Casimir bounds for Cr₁₆ as a sawtooth ring of 8 triangles

All 16 sites are Cr³⁺ (s = 3/2). H = Σ J Sᵢ·Sⱼ over 24 bonds (model values, cm⁻¹):
J = 16 on 1–2, 1–16, 2–3, 3–4, 4–5, 5–6, 6–7, 7–8, 8–9, 9–10, 10–11, 11–12, 12–13, 13–14, 14–15, 15–16
J = 10 on 1–3, 1–15, 3–5, 5–7, 7–9, 9–11, 11–13, 13–15
Bound E₀, the lowest of its 4.3×10⁹ energies, by splitting H into solvable pieces.

Bounds, including those in the coupled state's steps, are rounded outwards (lower ones down, upper ones up). Gaps, the slack and its shares come from the printed numbers.

If H is a sum of pieces, E₀ is at least the sum of their lowest eigenvalues. S(A) sums the spins on the sites A, so S(A)² = Σ s(s+1) + 2Σ Sᵢ·Sⱼ. Two such spins of sizes a and b, coupled to c (written a ⊗ b → c), have S(A)·S(B) = [c(c+1) − a(a+1) − b(b+1)]/2. Images are under the 16 symmetries generated by (2 16)(3 15)(4 14)(5 13)(6 12)(7 11)(8 10) and (1 3)(4 16)(5 15)(6 14)(7 13)(8 12)(9 11).

Minimizing each bond, E₀ ≥ −16×16×(3/2)×(3/2 + 1) − 8×10×(3/2)×(3/2 + 1) = −1260. That would need S₁·S(2,3,15,16) = −4×3.75 = −15, below its minimum −10.5.

A star is a site with some of its neighbours. A linear program shares the couplings among stars:
  5 S₁·S(2,3,15,16) ≥ −5×(3/2)×(6 + 1) = −52.5 [8 images]
  11 S₁·S(2,16) ≥ −11×(3/2)×(3 + 1) = −66 [8 images]
Pairs in several pieces get their full J: 11 + 5 = 16 on 1–2; 2×5 = 10 on 1–3 (and pairs equivalent by symmetry). So E₀ ≥ −8×52.5 − 8×66 = −948. No weights do better: ⟨Sᵢ·Sⱼ⟩ = −3 on 1–2, 1–16, 2–3, 3–4, 4–5, 5–6, 6–7, 7–8, 8–9, 9–10, 10–11, 11–12, 12–13, 13–14, 14–15, 15–16; −2.25 on 1–3, 1–15, 3–5, 5–7, 7–9, 9–11, 11–13, 13–15 obeys all such inequalities at this energy. But it makes S(1,2,3)² = 11.25 + 2×(−2×3 − 2.25) = −5.25, below its minimum 0.75.

Adding triangles:
  6 S₁·S(2,16) ≥ −6×(3/2)×(3 + 1) = −36 [8 images]
  5 S(1,2,3)² ≥ 5×(1/2)×(3/2) = 3.75 [8 images]
Pairs in several pieces get their full J: 10 + 6 = 16 on 1–2 (and pairs equivalent by symmetry). Subtract the squares' s(s+1) terms, 120×3.75 = 450. So E₀ ≥ −8×36 + 8×3.75 − 450 = −708.

S(A)², S(B)² and S(A)·S(B) commute, so mixed pieces are solvable too, bonded or not:
  16 S₂·S(1,3) + 5 S(1,3)² is least at 3/2 ⊗ 2 → 1/2: 16×(−4.5) + 5×6 = −42 [8 images]
Subtract the squares' s(s+1) terms, 80×3.75 = 300. So E₀ ≥ −8×42 − 300 = −636.

Any state's mean energy bounds E₀ from above. A collinear state with 2, 4, 6, 8, 10, 12, 14, 16 down frustrates 1–3, 1–15, 3–5, 5–7, 7–9, 9–11, 11–13, 13–15 and gives −16×36 + 8×22.5 = −396. In a coupled state Sᵢ acts as gᵢS(A) (projection theorem), with g = 1 at first. Joining A to B adds the energy K times the product S(A)·S(B), where K = Σ J gᵢgⱼ over the bonds between them:
  Align S(8,10) to 3: g = 1/2.
  S₆ with S₇, 3/2 ⊗ 3/2 → 1: product (2 − 3.75 − 3.75)/2 = −2.75, K = 16, energy −44; g scales by 1/2 and 1/2.
  S₅ with S(6,7), 3/2 ⊗ 1 → 1/2: product (0.75 − 3.75 − 2)/2 = −2.5, K = 16×(1/2) + 10×(1/2) = 13, energy −32.5; g scales by (3.75 − 2.5)/0.75 = 5/3 and −2/3.
  S₄ with S(5,6,7), 3/2 ⊗ 1/2 → 1: product (2 − 3.75 − 0.75)/2 = −1.25, K = 16×(5/3) = 80/3, energy −100/3; g scales by (3.75 − 1.25)/2 = 5/4 and −1/4.
  S₃ with S(4,5,6,7), 3/2 ⊗ 1 → 1/2: product (0.75 − 3.75 − 2)/2 = −2.5, K = 16×(5/4) + 10×(−5/12) = 95/6, energy −475/12; g scales by (3.75 − 2.5)/0.75 = 5/3 and −2/3.
  S₂ with S(3…7), 3/2 ⊗ 1/2 → 1: product (2 − 3.75 − 0.75)/2 = −1.25, K = 16×(5/3) = 80/3, energy −100/3; g scales by (3.75 − 1.25)/2 = 5/4 and −1/4.
  S₁ with S(2…7), 3/2 ⊗ 1 → 1/2: product (0.75 − 3.75 − 2)/2 = −2.5, K = 16×(5/4) + 10×(−5/12) = 95/6, energy −475/12; g scales by (3.75 − 2.5)/0.75 = 5/3 and −2/3.
  S(1…7) with S₁₆, 1/2 ⊗ 3/2 → 1: product (2 − 0.75 − 3.75)/2 = −1.25, K = 16×(5/3) = 80/3, energy −100/3; g scales by (0.75 − 1.25)/2 = −1/4 and 5/4.
  S(1…7,16) with S₁₅, 1 ⊗ 3/2 → 1/2: product (0.75 − 2 − 3.75)/2 = −2.5, K = 10×(−5/12) + 16×(5/4) = 95/6, energy −475/12; g scales by (2 − 2.5)/0.75 = −2/3 and 5/3.
  S(1…7,15,16) with S₁₄, 1/2 ⊗ 3/2 → 1: product (2 − 0.75 − 3.75)/2 = −1.25, K = 16×(5/3) = 80/3, energy −100/3; g scales by (0.75 − 1.25)/2 = −1/4 and 5/4.
  S(1…7,14,15,16) with S₁₃, 1 ⊗ 3/2 → 1/2: product (0.75 − 2 − 3.75)/2 = −2.5, K = 16×(5/4) + 10×(−5/12) = 95/6, energy −475/12; g scales by (2 − 2.5)/0.75 = −2/3 and 5/3.
  S(1…7,13,14,15,16) with S₁₂, 1/2 ⊗ 3/2 → 1: product (2 − 0.75 − 3.75)/2 = −1.25, K = 16×(5/3) = 80/3, energy −100/3; g scales by (0.75 − 1.25)/2 = −1/4 and 5/4.
  S(1…7,12…16) with S₁₁, 1 ⊗ 3/2 → 1/2: product (0.75 − 2 − 3.75)/2 = −2.5, K = 16×(5/4) + 10×(−5/12) = 95/6, energy −475/12; g scales by (2 − 2.5)/0.75 = −2/3 and 5/3.
  S(8,10) with S₉, 3 ⊗ 3/2 → 3/2: product (3.75 − 12 − 3.75)/2 = −6, K = 2×16×(1/2) = 16, energy −96; g scales by (12 − 6)/3.75 = 8/5 and −3/5.
  S(1…7,11…16) with S(8,9,10), 1/2 ⊗ 3/2 → 1: product (2 − 0.75 − 3.75)/2 = −1.25, K = 16×(−1/23328)×(4/5) + 10×(−3/5)×(−1/23328) + 10×(−3/5)×(5/3) + 16×(4/5)×(5/3) > 11.333, energy < −14.16.
So E₀ ≤ −44 − 32.5 − 5×100/3 − 5×475/12 − 96 − 14.16 < −551.24, with S = 1.

method | certified E₀ | relative gap to −591.87
24 bonds | ≥ −1260.00 | 113%
+ 96 stars | ≥ −948.00 | 60%
+ 8 triangles | ≥ −708.00 | 20%
8 pieces as above | ≥ −636.00 | 7.5%
SDP, ⟨O†O⟩ ≥ 0 for O linear in the spins (12 moments, <0.1 s) | ≥ −684.01 | 16%
SDP, O quadratic (518 moments, 1 s) | ≥ −606.52 | 2.5%
collinear | ≤ −396.00 | 33%
coupled | ≤ −551.24 | 6.9%
matrix-product state (80 multiplets kept, S = 0, 3 s) | ≤ −591.87 | 0

Uncertified ⟨Sᵢ·Sⱼ⟩, averaged over images, in the matrix-product state (coupled state in brackets): −2.72 (−2.36) on 1–2, 1.30 (0.65) on 1–3. The last split's slack, −591.87 + 636 = 44.13, divides among its pieces by how far their means in that state (from unrounded correlations) exceed their minima:
piece | mean | minimum | share with images
16 S₂·S(1,3) + 5 S(1,3)² | −36.48 | −42 | 100%